Two qubits with YY coupling, and one mode with transverse coupling

With Pauli matrices X, Y, Z and an untruncated oscillator a, in units of a's quantum,
H = 0.5(Z₁ + Z₂) + 0.25Y₁Y₂ + a†a + 0.6(X₁ + X₂)(a + a†).
Bound the ground energy E from below, by sums of squares and by constraints on the ground state's moments.

Bounds are rounded outwards (lower ones down, upper ones up). Gaps and percentages come from the printed numbers, unless stated otherwise.

H is real and commutes with Z₁Z₂(−1)^(a†a) and the relabelling (2 → 1, 1 → 2). A Ritz state with up to 12 quanta gives E ≤ −1.7128019, which is S ≈ 0.682 below the uncoupled level at −1.031. Dropping the square A†A with A = 0.6(X₁ + X₂) + a leaves −0.72 + 0.5(Z₁ + Z₂) − 0.72X₁X₂ + 0.25Y₁Y₂, so E ≥ −2.1132, a gap of 0.59 S.

Any other squares A†A may be dropped too, if what remains acts on the qubits alone. Letting A combine a, a† and qubit operators of the same symmetry gives −1.8007, closing 78% of that gap. Further terms in A, the best pair first, with the runners-up in brackets:
X₁X₂a and X₁X₂a†: −1.7244, 97% closed (in their place, the pair with Z₁Z₂a would reach about −1.7504 and that with Y₁Y₂a −1.7551).
Y₁Y₂a and Y₁Y₂a†: −1.7216, 98% closed (in their place, the pair with Z₁Z₂a would reach about −1.7216 and that with (Z₁a + Z₂a) −1.7243).

Pruned and rounded, such a certificate is H = R + Σ Qᵢⱼvᵢ†vⱼ, with Q positive semidefinite and given by its lower triangle:
v = (X₁ + X₂, i(Y₁ + Y₂), a, a†, X₁X₂a, X₁X₂a†),
Q = [0.362; −0.219, 0.134; 0.3, −0.182, 0.25; 0.3, −0.182, 0.249, 0.25; 0.3, −0.182, 0.249, 0.249, 0.25; −0.3, 0.182, −0.249, −0.249, −0.249, 0.25].
Expanding reproduces H's terms with oscillators, here up to adjoints and relabelling:
X₁a: 0.3 + 0.3 + 0.3 − 0.3 = 0.6
a†a: 0.25 + 0.25 + 0.25 + 0.25 = 1
iY₁a: 0.182 − 0.182 = 0
X₁Z₂a: 0.182 − 0.182 = 0
a²: 0.249 − 0.249 = 0
X₁X₂a²: −0.249 + 0.249 = 0
X₁X₂a†a: 2·0.249 − 2·0.249 = 0
What remains is R = −1.492 + 0.062(Z₁ + Z₂) − 0.226X₁X₂ − 0.018Y₁Y₂, whose lowest eigenvalue gives E ≥ −1.736. This short version closes 94% of the first gap.

Allowing every A that is linear in the oscillator is the same as minimizing ⟨H⟩ over moments of degree 2 with all ⟨A†A⟩ ≥ 0, and gives −1.7216. An eigenstate also has ⟨[H, O]⟩ = 0, which that optimum violates. Of the most violated cases, these four gain most, with shares from unrounded bounds:
[H, X₁Z₂a] = −0.6Z₂ − 0.6iX₁Y₂ − X₁Z₂a + iY₁Z₂a − 1.2i(X₁Y₂a² + X₁Y₂a†a) has the mean −0.27. Imposed alone, it closes 63% of what is left.
[H, X₁X₂a²] = −1.2(X₁a + X₂a) − 2X₁X₂a² + i(X₁Y₂a² + Y₁X₂a²) has the mean 0.38. Imposed alone, it closes 47% of what is left.
[H, iY₁a] = −0.6Z₁ − 0.6iY₁X₂ + X₁a − iY₁a − 1.2(Z₁a² + Z₁a†a) has the mean 0.27. Imposed alone, it closes 41% of what is left.
[H, X₁a] = −0.6 − 0.6X₁X₂ − X₁a + iY₁a − 0.5iZ₁Y₂a has the mean 0.0077. Imposed alone, it closes under 1% of what is left.
A ground state has ⟨O†[H, O]⟩ ≥ 0 as well, since O cannot lower its energy. One case limits the fourth moment:
O = a²: ⟨1.2(X₁a†²a + X₂a†²a) + 2a†²a²⟩ ≤ 0.

In the table O runs over the products whose commutator fits the degree, and ⟨Oᵢ†[H, Oⱼ]⟩ is a positive matrix.
constraints | moments | lower bound | gap/S | time
degree 2: squares | 19 | −1.7216 | 0.013 | 10 ms
and [H, O] | 19 | −1.7139 | 0.0016 | 20 ms
and O†[H, O] | 19 | −1.712850 | 7.1e-5 | 40 ms
degree 4: squares alone | 44 | −1.7216 | 0.013 | 50 ms
and O†[H, O] for O = a² | 44 | −1.7146 | 0.0026 | 40 ms
and [H, O] | 44 | −1.71308 | 4.1e-4 | 40 ms
and O†[H, O] | 44 | −1.7128036* | 2.5e-6 | 0.2 s
*Proved, but the solver was too inaccurate to tell whether these constraints give more.
Squares of degree 4 alone gain nothing, as their quartic terms cannot cancel. The solver's residuals are bounded with the ground state's ‖aᵏψ‖ ≤ 1.2ᵏ, which follows from taking those powers for O. Maximizing ⟨H⟩ under the last row's constraints gives E ≤ −1.7128011 with no trial state.

With ⟨H⟩ held below the Ritz bound, the sixth row encloses these moments of the equal mixture of ground states:
moment | first row's optimum (uncertified) | proved
⟨Z₁⟩ | −0.454 | [−0.490, −0.485]
⟨Y₁Y₂⟩ | −0.226 | [−0.166, −0.162]
⟨X₁a⟩ | −0.933 | [−0.882, −0.875]
⟨a²⟩ | 1.120 | [1.050, 1.058]
⟨a†a⟩ | 1.030 | [0.918, 0.929]